Rydberg blockade on a 13-site patch of the kagome lattice, at detuning Δ = 0.5

13 atoms sit on a triangular grid of spacing 1 (dots are empty):
   .   .   .   1
 .   .   .   2   .
   3   .   4   .
 5   6   7   8   9
   .  10   .  11
 .  12   .   .   .
  13   .   .   .
A radius of 2.3 blockades 38 pairs. No such pair may be doubly excited. In units of half the Rabi frequency, H = −Σ σˣᵢ − Δk on the allowed configurations, where k counts excited atoms and Δ = 0.5. Bound the lowest energy E₀.

Bounds, including those on Hψ/ψ, ⟨k⟩ and the cliques' levels, are rounded outwards (lower ones down, upper ones up). Widths come from the printed bounds.

Keeping the blockade only inside the cliques {1,2}, {3,5,6,7,10}, {4,8,9,11}, {12,13} enlarges the space, which can only lower the energy. Each clique is then a superatom whose drive grows as √size, with lowest level −(0.5 + √(0.25 + 4×5))/2 = −2.5, −(0.5 + √(0.25 + 4×4))/2 > −2.266 and −(0.5 + √(0.25 + 4×2))/2 > −1.687, so E₀ ≥ −2.5 − 2.266 − 2×1.687 = −8.14.

Off-diagonal elements are ≤ 0, so E₀ ≥ min Hψ/ψ for any ψ > 0 (Barta). The N(k) configurations with k excitations leave at most F(k) atoms free to be excited. Take ψ = 0.61ᵏ. Then Hψ/ψ (last column) is lowest for an excited set that leaves the most free:
k | N | such a set | its free atoms | F | −k/0.61 − 0.5k − 0.61F ≥
0 | 1 | {} | {1…13} | 13 | −7.93
1 | 13 | {1} | {3,5…13} | 10 | −8.24
2 | 40 | {1,13} | {3,5…9,11} | 7 | −8.55
3 | 41 | {1,3,12} | {8,9,11} | 3 | −8.25
4 | 15 | {1,3,8,12} | {} | 0 | −8.56
So this ψ gives E₀ ≥ −8.56. From above, ψ = 0.7ᵏ weights the rows by N×0.49ᵏ ≈ 1, 6.37, 9.60, 4.82, 0.865. The unrounded weights give ⟨k⟩ ≥ 1.919, so E₀ ≤ −(0.5 + 2/0.7)⟨k⟩ ≤ −6.44.

Now let ψ be any function of k. Barta gives E₀ ≥ −8.38 if every ratio r(k) = ψ(k+1)/ψ(k) has F(k)r(k) ≤ 8.38 − 0.5k − k/r(k−1). Rounding each down:
  r(0) = 8.38/13 → 0.644
  r(1) = (8.38 − 0.5 − 1/0.644)/10 → 0.632
  r(2) = (8.38 − 1 − 2/0.632)/7 → 0.602
  r(3) = (8.38 − 1.5 − 3/0.602)/3 → 0.632
and finally 8.38 − 2 − 4/0.632 ≈ 0.051 ≥ 0. This is a tridiagonal eigenproblem with squared off-diagonals (k+1)F(k) = 13, 20, 21, 12. Rayleigh's upper bound replaces F(k) by its mean (k+1)N(k+1)/N(k), giving 13, 2²×40/13 ≈ 12.3, 3²×41/40 ≈ 9.23, 4²×15/41 ≈ 5.85.

Or each excited atom brings its own factor:
atoms | neighbours | factor | true occupation ≈
1, 13 | 1: {2,4} | 0.87 | 0.45
2, 12 | 2: {1,4,7,8,9} | 0.7 | 0.11
3, 11 | 3: {4,5,6,7,10} | 0.7 | 0.26
5, 9 | 5: {3,6,7,10,12} | 0.59 | 0.15
6, 8 | 6: {3,4,5,7,8,10,12} | 0.59 | 0.09
4, 10 | 4: {1,2,3,6…11} | 0.3 | 0.01
7 | 7: {2…6,8…12} | 0.26 | 0.01
Of the 110 configurations, none is worse than the first of these three:
  none excited, all free: −2×0.87 − 4×0.7 − 2×0.3 − 4×0.59 − 0.26 ≥ −7.760
  {2,3,11,12} excited, none free: −2 − 4/0.7 ≥ −7.715
  {1,3,8,12} excited, none free: −2 − 1/0.87 − 2/0.7 − 1/0.59 ≥ −7.702
So E₀ ≥ −7.760, against −8.56 with one factor.

Barta's and Rayleigh's bounds, each optimized separately, with parameters counted after symmetry and widths relative to the 4.9405 that driving provably gains below −2:
  ψ(k), from the two tridiagonal eigenvalues (4 parameters): [−8.3729, −6.5247], 37%
  a factor per excited atom (7 parameters): [−7.7226, −6.9097], 16%
  × a function of k (10 parameters): [−7.4666, −6.9163], 11%
  × a factor per free atom (16 parameters): [−7.0306, −6.9390], 1.9%
  × pair factors at distance 2 in the blockade graph (32 parameters): [−6.9561, −6.9404], 0.32%
  eigenvector (all 110 configurations): [−6.9406, −6.9405]

Eigenvectors also give E₀ ≥ −6.4284 at Δ = 0.25 and −7.5024 at 0.75. By concavity in Δ, the ground state's ⟨k⟩ lies between 4(6.9405 − 6.4284) = 2.0484 and 4(7.5024 − 6.9405) = 2.2476.